Branching on symmetry in a 2-RDM bound: 4 electrons in 7 orbitals of triplet formyl cyanide

Triplet formyl cyanide (C₂HNO, SMILES O=CC#N, with its heavy atoms numbered from the left). It lies in the xy plane. Bond lengths in Å: O–C2 1.25; C3–N 1.16. We keep 4 electrons in 7 localized ROHF/6-31G orbitals of the triplet, and freeze the other 24. Filled in the mean field: 1 = πz(C3–N). Half filled: 2 = p(O), 3 = pz(O) − pz(C2) + pz(N). Empty: 4 = πz*(C3–N), 5 = outer πz(O–C2), 6 = outer πz(C3–N), 7 = outer p(O). Outer orbitals lie beyond the valence shells.

H = Σ h_pq E_pq + ½ Σ (pq|rs)(E_pq E_rs − δ_qr E_ps), where E_pq = a_p†a_q + b_p†b_q, and a and b annihilate up and down electrons. Our bounds are for this finite model, defined by these rounded integrals, with h_pq = h_qp, (pq|rs) = (qp|rs) = (rs|pq) and all others zero. Repulsion integrals under 15 were replaced by their mean field. All energies are in millihartree.
h11 = −1489, h22 = −1452, h33 = −1275, h44 = −1042, h55 = −166, h66 = −336, h77 = −8, h13 = 42, h14 = −44, h16 = 118, h27 = 48, h34 = 29, h35 = 95, h36 = 19, h45 = 6, h46 = 23, h56 = 68
(11|11) = 499, (11|22) = 194, (11|33) = 294, (11|44) = 490, (11|55) = 224, (11|66) = 422, (11|77) = 178, (22|22) = 766, (22|33) = 378, (22|44) = 228, (22|55) = 473, (22|66) = 178, (22|77) = 614, (33|33) = 445, (33|44) = 335, (33|55) = 351, (33|66) = 253, (33|77) = 327, (44|44) = 510, (44|55) = 253, (44|66) = 409, (44|77) = 205, (55|55) = 400, (55|66) = 200, (55|77) = 413, (66|66) = 401, (66|77) = 166, (77|77) = 546
(13|13) = 50, (14|14) = 130, (16|16) = 62, (27|27) = 134, (34|34) = 72, (35|35) = 43, (36|36) = 15, (45|45) = 21, (46|46) = 60, (56|56) = 15, (57|57) = 17
(11|13) = 50, (11|16) = −86, (11|34) = −78, (11|36) = −18, (11|45) = 46, (11|46) = 25, (22|13) = −42, (22|14) = 19, (22|27) = −191, (22|34) = 75, (22|35) = −97, (22|45) = −41, (22|56) = 33, (33|13) = −49, (33|16) = −33, (33|27) = −49, (33|34) = 71, (33|35) = −58, (33|45) = −23, (44|13) = 29, (44|14) = 18, (44|15) = 19, (44|16) = −100, (44|34) = −57, (44|35) = −25, (44|36) = −16, (44|45) = 44, (44|56) = −18, (55|13) = −38, (55|14) = 27, (55|16) = −16, (55|27) = −89, (55|34) = 54, (55|35) = −57, (55|45) = −23, (66|13) = 58, (66|14) = −42, (66|16) = −59, (66|34) = −73, (66|36) = −16, (66|45) = 33, (66|46) = 38, (77|13) = −35, (77|14) = 16, (77|27) = −117, (77|34) = 60, (77|35) = −68, (77|45) = −31, (77|56) = 28
(13|14) = −53, (13|16) = −16, (13|34) = −50, (13|45) = 15, (13|46) = 31, (14|15) = 20, (14|34) = 28, (14|36) = 21, (14|46) = −73, (14|56) = −31, (15|46) = −16, (16|34) = 25, (16|36) = 19, (16|45) = −22, (16|46) = −22, (27|34) = −16, (27|35) = 46, (27|45) = 16, (34|35) = −22, (34|45) = −28, (34|46) = −21, (36|46) = −21, (46|56) = 16

We want a narrow window on the energy E of the lowest triplet. Does symmetry help more than further positivity conditions? The variational 2-RDM (two-electron reduced density matrix) lower bound, or bootstrap, is a semidefinite program. Its unknowns are the one- and two-body moments (expectation values), and it minimizes ⟨H⟩ under conditions that the true state meets. The moments that it finds, the minimizer, need not be those of any state. They can be taken real, and averaged over spin rotations and the changes of orbitals' signs that leave H unchanged. For an open shell, averaging over rotations makes the program smaller but the bound weaker. We start with the sum rules ⟨N⟩ = 4, ⟨E_pq N⟩ = 4⟨E_pq⟩ and ⟨S²⟩ = 2, and with ⟨O†O⟩ ≥ 0 for every O that removes two electrons (the P condition), adds two (Q) or moves one (G). Our plan from the start is to branch on a symmetry. In the first step we compare that with some cheap conditions, and then we set a target for the gap. At each later step we try further conditions, going on to larger ones, up to a limit, if none gains much. We shortlist them by their results, and from that list keep the cheapest that meets the target, or else the cheapest that gains at least three quarters as much as the best.

For orbital 1, say, n1 = E11, m1 = 2 − n1, q1 = n1 − 1, S1 is its spin, and z1, s1 and d1 project on zero, single and double occupation. A configuration lists the number of electrons in each orbital. The upper bound comes from a trial state, here the lowest triplet eigenvector, at −3937.247. Its main configurations, with their weights rounded down, are 2110000 94.8%, 1111000 2.1%, 0112000 1.7%, 1120000 0.45%, 0121000 0.41%, 1102000 0.06%. Numbers are computed in floating point unless they are called proved. Proved bounds are rounded outwards. Unproved energies and gains can be off by 1 in their last digit, as we round them so that they add up. Working uses the printed numbers, an expectation value given without working uses the unrounded moments, and a 0 may be a small number rounded.

Step 1. P, Q and G give −3940.731, which leaves a gap of 3.484. We show a few of the moments, rounded, in units of 10⁻⁴. We mostly pick ones that differ a lot from the trial state's, or that a test below depends on.
moment | meaning | trial state | minimizer
q3 | excess electrons in orbital 3 | 66 | −14
s3 | orbital 3 singly occupied | 9888 | 9753
z1 | πz(C3–N) empty | 227 | 316
S1·S2 | spin correlation of πz(C3–N) and p(O) | 53 | 176
S2·S4 | spin correlation of p(O) and πz*(C3–N) | 46 | 151
E43 | an electron from orbital 3 to πz*(C3–N) | −495 | −582
E41² | a pair from πz(C3–N) to πz*(C3–N) | −2585 | −2860
Against the trial state, the minimizer changes the terms of H that move no electrons by +8.21. Among the others, it saves most on moving a pair from πz(C3–N) to πz*(C3–N) (−3.57), then an electron from orbital 3 to πz*(C3–N) (−2.39), then an electron from πz(C3–N) to πz*(C3–N) (−1.45).

To find the numbered tests, we scan thousands of simple inequalities at the minimizer, and pick a few that it breaks, favouring short ones with a large estimated gain.

(1) The spin of p(O) can couple to πz(C3–N) only while that holds one electron, and S1·S2 is −¾ in a singlet and ¼ in a triplet. So S1·S2 ≤ ¼ s1.
⟨¼ s1 − S1·S2⟩ = ¼(154) − 176 = −137.5, which is impossible. The trial state gives 16.4.

Erdahl's T1 condition is ⟨O†O + OO†⟩ ≥ 0 for any sum O of products of three annihilators. The three-body terms cancel. T2 is like T1, but for products of a creator followed by two annihilators. Braces limit O to some orbitals. Three sets in braces give the orbitals for each of O's three factors. Doublet or quartet limits O to that spin. We can ask that a few orbitals have a positive reduced density matrix, with only the electron numbers and spins that the other orbitals can complete. Its higher moments are new unknowns, shared with any other condition on those orbitals.
A condition's cost is its number of Lagrange multipliers: one for an equation or inequality, and r(r + 1)/2 for each spin block with r rows, which makes 3724 for P, Q and G. Its least eigenvalue is that of its matrix at the current minimizer, in the moments' units, with a row for each distinct product of operators. Its gain is the rise in the bound when we add it and solve again. A density matrix has a row for each allowed state. Higher moments are chosen to make the least eigenvalue as large as possible, even where kept conditions share them.
To search for good orbitals for a type of condition, we estimate the gains of many choices, solve with up to three of the most promising, and list the best. Other candidates may just take the orbitals of a numbered test. In all we solve with 10 conditions, and list 6.
condition | cost | least eigenvalue | gain
(1) alone | 1 | – | 0.510
density matrix of {1,2} | 14 | −69 | 0.591
density matrices of {1,2,3} and {1,2,4} | 154 | −29 | 1.437
T1 on {1,3,4,6} | 220 | −73 | 1.925
density matrix of {1,2,3,4} | 427 | −12 | 2.601
quartet T2 on {1,3,4}†{1,4,5,6}{3,4,5,6} | 465 | −106 | 1.453

Now consider symmetry. Every term of H changes the number of electrons in {2,7} by an even amount, so an eigenstate can be taken to have a definite parity there, which is that of the number of singly occupied orbitals.
{2,7} is odd in the trial state, which requires −1 + s2 + s7 = 0. The minimizer has ⟨−1 + s2 + s7⟩ = −10000 + 9954 + 4 = −42, which shows that it mixes in the other parity.

We can add the density matrix of such a set with both parities, or branch: solve once with only its even states and once with only its odd ones, and take the lower of the two bounds.
orbitals | both parities | even | odd | gain
{2,7} | −3940.647 | −3695.818 | −3940.157 | 0.574
As planned, we branch on {2,7}, which gains less than the best of the conditions above, even though we put a low cap on their cost. The density matrix with both parities already gives 0.084 of that gain. Adding all of T1 instead would gain 2.444 at a cost of 6958. The even branch is already above the trial state, so only the odd one needs more work, and its gap is 2.910. We set a target of 0.5. From now on, a density matrix keeps only the states that can occur in that branch.

Step 2.
moment | meaning | trial state | minimizer
z1 | πz(C3–N) empty | 227 | 316
m1n4 | holes in πz(C3–N) times electrons in πz*(C3–N) | 1029 | 1241
S1·S2 | spin correlation of πz(C3–N) and p(O) | 53 | 178
S2·S4 | spin correlation of p(O) and πz*(C3–N) | 46 | 154
E41² | a pair from πz(C3–N) to πz*(C3–N) | −2585 | −2839

The negative eigenvalues of the whole T1 matrix, over spin orbitals, add up to −1382 in those units, with most weight on products of the orbitals 134 (34%), 124 (26%), 123 (11%) and 234 (10%). Those of T2 add up to −5229, led by 1†13 (13%), 4†34 (10%), 1†12 (8%) and 1†14 (7%).

(2) W = S1·S3 − 3 S1·S2 vanishes unless πz(C3–N) has an unpaired electron. If only orbital 3 has one too, W ≥ −¾, and if only 2 has, W ≥ −¾. If both have, W is −½ in the quartet and ½ ± ½√13 in the doublets. So, rounding down, W ≥ −(11/8) s1.
⟨(11/8) s1 + S1·S3 − 3 S1·S2⟩ = (11/8)(155) + (−186) − 3(178) ≈ −507, which is impossible. The trial state gives 122. Mixing in 507/629 ≈ 81% of the trial state would repair it, so alone it can close at most that much of the gap.

(3) An odd number of electrons in πz(C3–N), orbital 3 and πz*(C3–N) leaves a net spin. With Y = m1 − q3 − n4 and T = S1 + S3 + S4, Y + 2Tz is odd, so its square is at least 1, and averaging over rotations gives 3Y² + 4T² ≥ 3.
⟨Y²⟩ = ⟨1 + m1 + n4 + 2 z1 − s3 + 2 d4 − 2 m1q3 − 2 m1n4 + 2 q3n4⟩ = 10000 + 788 + 694 + 2(316) − 9825 + 2(278) − 2(118) − 2(1241) + 2(−36) = 55
⟨T²⟩ = ⟨¾ s1 + ¾ s3 + ¾ s4 + 2 S1·S3 + 2 S1·S4 + 2 S3·S4⟩ = ¾(155) + ¾(9825) + ¾(139) + 2(−186) + 2(26) + 2(−172) ≈ 6925
⟨3Y² + 4T² − 3⟩ = 3(55) + 4(6925) − 30000 = −2135, which is impossible. The trial state gives 135.

We solve with 15 conditions, and list 9.
condition | cost | least eigenvalue | gain
(2) alone | 1 | – | 0.424
(3) for every choice of orbitals | 35 | – | 1.080
doublet T2 on {2}†{1,4}{1,3,4} | 36 | −182 | 1.137
quartet T2 on {1,3,4} | 45 | −142 | 1.413
density matrix of {1,2,3} | 74 | −32 | 0.727
density matrices of {1,2,3}, {1,2,4} and {1,3,4} | 219 | −32 | 2.117
T1 on {1,3,4,6} | 220 | −91 | 1.994
density matrix of {1,2,3,4} | 352 | −14 | 2.189
T2 on {1,2,3,4}†{1,3,4}{1,3,4} | 744 | −182 | 1.974
We keep the density matrices of {1,2,3}, {1,2,4} and {1,3,4}, and the gap falls to 0.793.

Step 3.
moment | meaning | trial state | minimizer
S1·S2 | spin correlation of πz(C3–N) and p(O) | 53 | 45
S2·S3 | spin correlation of p(O) and orbital 3 | 2399 | 2412
S2·S4 | spin correlation of p(O) and πz*(C3–N) | 46 | 52
S2·S6 | spin correlation of p(O) and outer πz(C3–N) | 0 | 5
E61E43 | electrons from πz(C3–N) to outer πz(C3–N) and from orbital 3 to πz*(C3–N) | −195 | −260

The negative eigenvalues of T1 add up to −138, led by 123 (31%), 124 (25%), 234 (16%) and 233 (9%). Those of T2 add up to −627, led by 2†13 (8%), 4†24 (7%), 3†24 (6%) and 4†23 (6%).

(4) Let T = S2 + S7, the spin of p(O) and outer p(O), and R = S − T. They must couple to spin 1, so T·S = ½(S² + T² − R²) is 0 if T² = 0, and otherwise has these ranges: T² = ¾, −½ to 1; T² = 2, −1 to 2. So 4 T² − 3 T·S ≥ 0.
⟨T²⟩ = ⟨¾ s2 + ¾ s7 + 2 S2·S7⟩ = ¾(9994) + ¾(6) + 2(0) = 7500
⟨T·R⟩ = ⟨S1·S2 + S2·S3 + S2·S4 + S2·S5 + S2·S6 + S1·S7 + S3·S7 + S4·S7 + S5·S7 + S6·S7⟩ = 45 + 2412 + 52 + 0 + 5 + 1 + (−1) + 0 + 1 + 0 = 2515
With T·S = T² + T·R, ⟨4 T² − 3 T·S⟩ = ⟨T² − 3 T·R⟩ = 7500 − 3(2515) = −45, which is impossible. The trial state gives 0.

(5) While p(O) holds one electron, the other orbitals have spin ½ or 3/2, to make 1 in all. Then S2·S = ½(S² + S2² − (S − S2)²) is 1 or −½. So S2·S ≤ s2.
⟨S2·S⟩ = ⟨¾ s2 + S1·S2 + S2·S3 + S2·S4 + S2·S5 + S2·S6 + S2·S7⟩ = ¾(9994) + 45 + 2412 + 52 + 0 + 5 + 0 = 10009.5
⟨s2 − S2·S⟩ = 9994 − 10009.5 = −15.5, which is impossible. The trial state gives 0.

A triangle inequality says that the probabilities of an occupation pattern on three spin orbitals and of its opposite have a nonnegative sum.
We solve with 13 conditions, and list 9.
condition | cost | least eigenvalue | gain
(5) for every choice of orbitals | 7 | – | 0.082
(4) for every choice of orbitals | 21 | – | 0.081
quartet T2 on {3,4,6} | 45 | −1.6 | 0.003
quartet T2 on {1,3,4}†{1,4,6}{3,4,6} | 171 | −3.5 | 0.086
T1 on {1,3,4,6} | 220 | −3.7 | 0.076
density matrices of {1,2,6}, {1,5,7} and {4,5,7} | 222 | −0.62 | 0.076
density matrix of {1,2,3,4} | 352 | −4.7 | 0.072
all triangle inequalities | 728 | −0.87 | 0.007
doublet T1 on {1,3,4,5,6} | 820 | −5.8 | 0.219
The last addition has cut the gain of T1 on {1,3,4,6} from 1.994 to 0.076. We keep doublet T1 on {1,3,4,5,6}, and the gap falls to 0.574.

Step 4. The unit is now 10⁻⁵.
moment | meaning | trial state | minimizer
q2 | excess electrons in p(O) | −46 | −62
q2n6 | excess electrons in p(O) times electrons in outer πz(C3–N) | 0 | 29
S1·S2 | spin correlation of πz(C3–N) and p(O) | 533 | 445
S2·S6 | spin correlation of p(O) and outer πz(C3–N) | 1 | 43
E72E53 | electrons from p(O) to outer p(O) and from orbital 3 to outer πz(O–C2) | −1873 | −2212
Against the trial state, the minimizer changes the terms of H that move no electrons by +0.92. Among the others, it saves most on moving two electrons from p(O) and orbital 3 to outer πz(O–C2) and outer p(O) (−0.31), then two electrons from πz(C3–N) and orbital 3 to πz*(C3–N) and outer πz(C3–N) (−0.25), then two electrons from πz(C3–N) to πz*(C3–N) and outer πz(O–C2) (−0.24).

The negative eigenvalues of T1 add up to −2285, led by 123 (33%), 124 (32%), 234 (20%) and 233 (14%). Those of T2 add up to −8545, led by 4†24 (10%), 2†13 (9%), 4†23 (9%) and 3†24 (9%).

(6) An orbital that is empty or doubly occupied acts as a spin ½ (Anderson's pseudospin), which adding a pair flips. W = ¼[(n2 − 1)(n6 − 1) − (E26² + E62²)] is a product of the pseudospins of p(O) and outer πz(C3–N). It is ¼ or −¾ if neither is singly occupied, and otherwise 0. So W ≤ ¼(1 − s2).
⟨¼(1 − s2) − W⟩ = ⟨¼ + ¼ q2 − ¼ s2 − ¼ q2n6 + ½ E62²⟩ = 25000 + ¼(−62) − ¼(99938) − ¼(29) + ½(0) = −7.25, which is impossible. The trial state gives 0.

We solve with 14 conditions, and list 7.
condition | cost | least eigenvalue | gain
(6) for every choice of orbitals | 42 | – | 0.004
density matrices of {1,2,6} and {4,5,7} | 148 | −4.7 | 0.065
doublet T2 on {3,4,5}†{7}{1,4,5} | 171 | −12 | 0.016
quartet T2 on {1,3,4}†{1,4,6}{3,4,6} | 171 | −31 | 0.085
T1 on {1,2,3,4} | 220 | −781 | 0.005
quartet T2 on {1,3,4,6} | 300 | −37 | 0.120
T2 on {1,3,4}†{1,3}{3,4,6} | 681 | −29 | 0.066
We keep quartet T2 on {1,3,4}†{1,4,6}{3,4,6}, and the gap falls to 0.489.

T2′ extends T2 by letting each of its two squares add its own single annihilators, on any of the same orbitals, to O.
That meets the target. Without branching, the same additions and the density matrix of {2,7} with both parities would leave 0.755. For comparison, the odd branch would leave 0.746 with all of T1 at a cost of 6958, or 0.008 with all of T2′ at a cost of 74781.

For the member of the multiplet with Sz = S, which S₊ annihilates, instead of the average over rotations, P, Q and G alone would cost 10675 and leave an energy gap of 0.052.

For the conditions that we kept, the Lagrange multipliers write H as a constant plus terms with nonnegative expectation values (a sum-of-squares certificate, too long to print). Rounding them and the trial state, checking in exact arithmetic and rounding the result outwards proves that the even branch is at least −3695.818, and that −3937.736 ≤ E ≤ −3937.246.
Evaluating the certificate in the trial state shows where the remaining gap is, rounded so as to add up: 0.112 in P, 0.195 in G, 0.011 in the density matrices of {1,2,3}, {1,2,4} and {1,3,4}, 0.100 in doublet T1 on {1,3,4,5,6} and 0.071 in quartet T2 on {1,3,4}†{1,4,6}{3,4,6}. The other conditions have under 0.001 each.